Closed-form bounds for a benzenoid C₃₃H₁₉ radical of eight rings in the Hubbard model

The molecule is C₃₃H₁₉, with the SMILES [CH]1C=CC=C2C1=CC=C1C=CC3=CC4=CC=CC5=CC6=C(C7=CC=CC=C7C=C6)C(=C54)C3=C21. Its 33 carbons, numbered in that order, have one π orbital each, and the 40 bonds are 1–2–…–29, 30–31, 32–33, 1–6, 5–33, 9–33, 12–32, 14–31, 18–31, 20–29, 21–30, 22–27 and 30–32. The Hamiltonian is H = −t Σ hᵢⱼ + U Σ nᵢ↑nᵢ↓, where hᵢⱼ = Σσ (c†ᵢσ cⱼσ + h.c.) hops along a bond. Here t = 1 and U = 4, so energies are in units of t.

We bracket E₀, the lowest energy of this finite lattice model with 33 π electrons, from the bond graph and its spectrum. Working figures are rounded, while bounds come from interval arithmetic.

Bounds are rounded outwards (lower ones down, upper ones up), and working figures to the nearest. Gaps and percentages come from the printed bounds.

The graph is bipartite, with the 17 atoms 1, 3, 5, 7, 9, 11, 13, 15, 17, 19, 21, 23, 25, 27, 29, 31 and 32 on one sublattice and 16 on the other, so by Lieb's theorem the ground state has spin 1/2. Its adjacency matrix A has one zero eigenvalue, and the others are ±x, where y = x² solves y¹⁶ − 40y¹⁵ + 719y¹⁴ − … + 6771 = 0. So x = 2.63728, 2.41511, 2.24896, 2.01381, 1.81588, 1.69252, 1.52007, 1.39026, 1.33035, 1.21793, 1.12347, 1.07133, 0.90645, 0.68671, 0.66207 and 0.54646. Dropping the repulsion gives E₀ ≥ −2Σx ≥ −46.558.

At half filling the repulsion equals 2Σ(nᵢ − 1)². Give each atom all of its repulsion and half of each hop. Its d neighbours act as one orbital with hopping √d/2, so that star's lowest energy is 1 − √(1 + d). With 19 of degree 2 and 14 of degree 3, E₀ ≥ −19×0.7321 − 14×1.0000 = −27.9099.

Langer and Mattis's bound splits H − 33 by spin, into two copies of Tσ + Σsᵢ(nᵢσ − ½), where Tσ is one spin's hopping and sᵢ = 2nᵢ,−σ − 1 = ±1 is conserved. With s the diagonal matrix of those signs, each is at least −½tr√(A² + 1 − (As + sA)). Changing sign on one sublattice reverses only the last term, so by concavity it can be dropped:
E₀ ≥ 33 − tr√(A² + 1) ≈ 33 − 2(2.82050 + 2.61395 + 2.46126 + 2.24843 + 2.07302 + 1.96586 + 1.81951 + 1.71255 + 1.66428 + 1.57587 + 1.50406 + 1.46552 + 1.34969 + 1.21308 + 1.19931 + 1.13957) − 1 = −25.65292, and the certified bound is E₀ ≥ −25.653.

For upper bounds, let the two spins fill the negative levels of −A with opposite staggered potentials ±Δ. At Δ = 1.5, with ω = √(x² + Δ²), each eigenvalue ±x contributes −x²/ω to the hopping energy and Δ/ω to the total staggered moment.

x | eigenvalues | ω | x²/ω | Δ/ω
2.63728 | 2 | 3.0340 | 2.2924 | 0.4944
2.41511 | 2 | 2.8430 | 2.0516 | 0.5276
2.24896 | 2 | 2.7033 | 1.8710 | 0.5549
2.01381 | 2 | 2.5111 | 1.6150 | 0.5973
1.81588 | 2 | 2.3553 | 1.4000 | 0.6369
1.69252 | 2 | 2.2616 | 1.2666 | 0.6632
1.52007 | 2 | 2.1356 | 1.0820 | 0.7024
1.39026 | 2 | 2.0452 | 0.9451 | 0.7334
1.33035 | 2 | 2.0050 | 0.8827 | 0.7481
1.21793 | 2 | 1.9322 | 0.7677 | 0.7763
1.12347 | 2 | 1.8741 | 0.6735 | 0.8004
1.07133 | 2 | 1.8433 | 0.6227 | 0.8138
0.90645 | 2 | 1.7526 | 0.4688 | 0.8559
0.68671 | 2 | 1.6497 | 0.2859 | 0.9093
0.66207 | 2 | 1.6396 | 0.2673 | 0.9149
0.54646 | 2 | 1.5964 | 0.1871 | 0.9396
0.00000 | 1 | 1.5000 | 0.0000 | 1.0000

The hopping energy is −33.3588, and the moment per atom is m = 0.73748. Each atom's double occupancy is (1 − mᵢ²)/4, and uneven moments only lower the total, so this spin-density wave's repulsion is at most 33(1 − m²) ≈ 15.0521, and E₀ ≤ −18.306. A self-consistent unrestricted determinant reaches −18.361, with |n↑ − n↓| = 0.78 (13, 19), 0.77 (1, 7, 8, 10, 11, 15, 17, 26, 28, 29), 0.76 (2, 3, 4, 16, 23, 24, 25), 0.68 (21, 30, 31, 32, 33) and 0.67 (5, 6, 9, 12, 14, 18, 20, 22, 27) on the atoms in brackets.

A product of singlets puts the six-electron ground state on the hexagons {1, 2, 3, 4, 5, 6}, {9, 10, 11, 12, 32, 33}, {14, 15, 16, 17, 18, 31} and {22, 23, 24, 25, 26, 27} (at most −3.6687 each) and the two-electron one on 7–8, 19–20, 21–30 and 28–29 (2 − √8 = −0.8284 each), and leaves one electron on atom 13. The other 12 bonds average to zero, so E₀ ≤ −17.988.

With the unrestricted determinant, −25.653 ≤ E₀ ≤ −18.361, a gap of 40% of that state's binding energy from separate atoms. The ground state is also a trial state at any other U′, with energy E₀ + (U′ − 4)D, where D = Σ⟨nᵢ↑nᵢ↓⟩. Langer and Mattis's bound is −42.768 at U′ = 0.5 and −11.730 at U′ = 12.5, so (−11.730 + 18.361)/8.5 ≤ D ≤ (−18.361 + 42.768)/3.5. The mean double occupancy D/33 therefore lies between 0.023 and 0.212.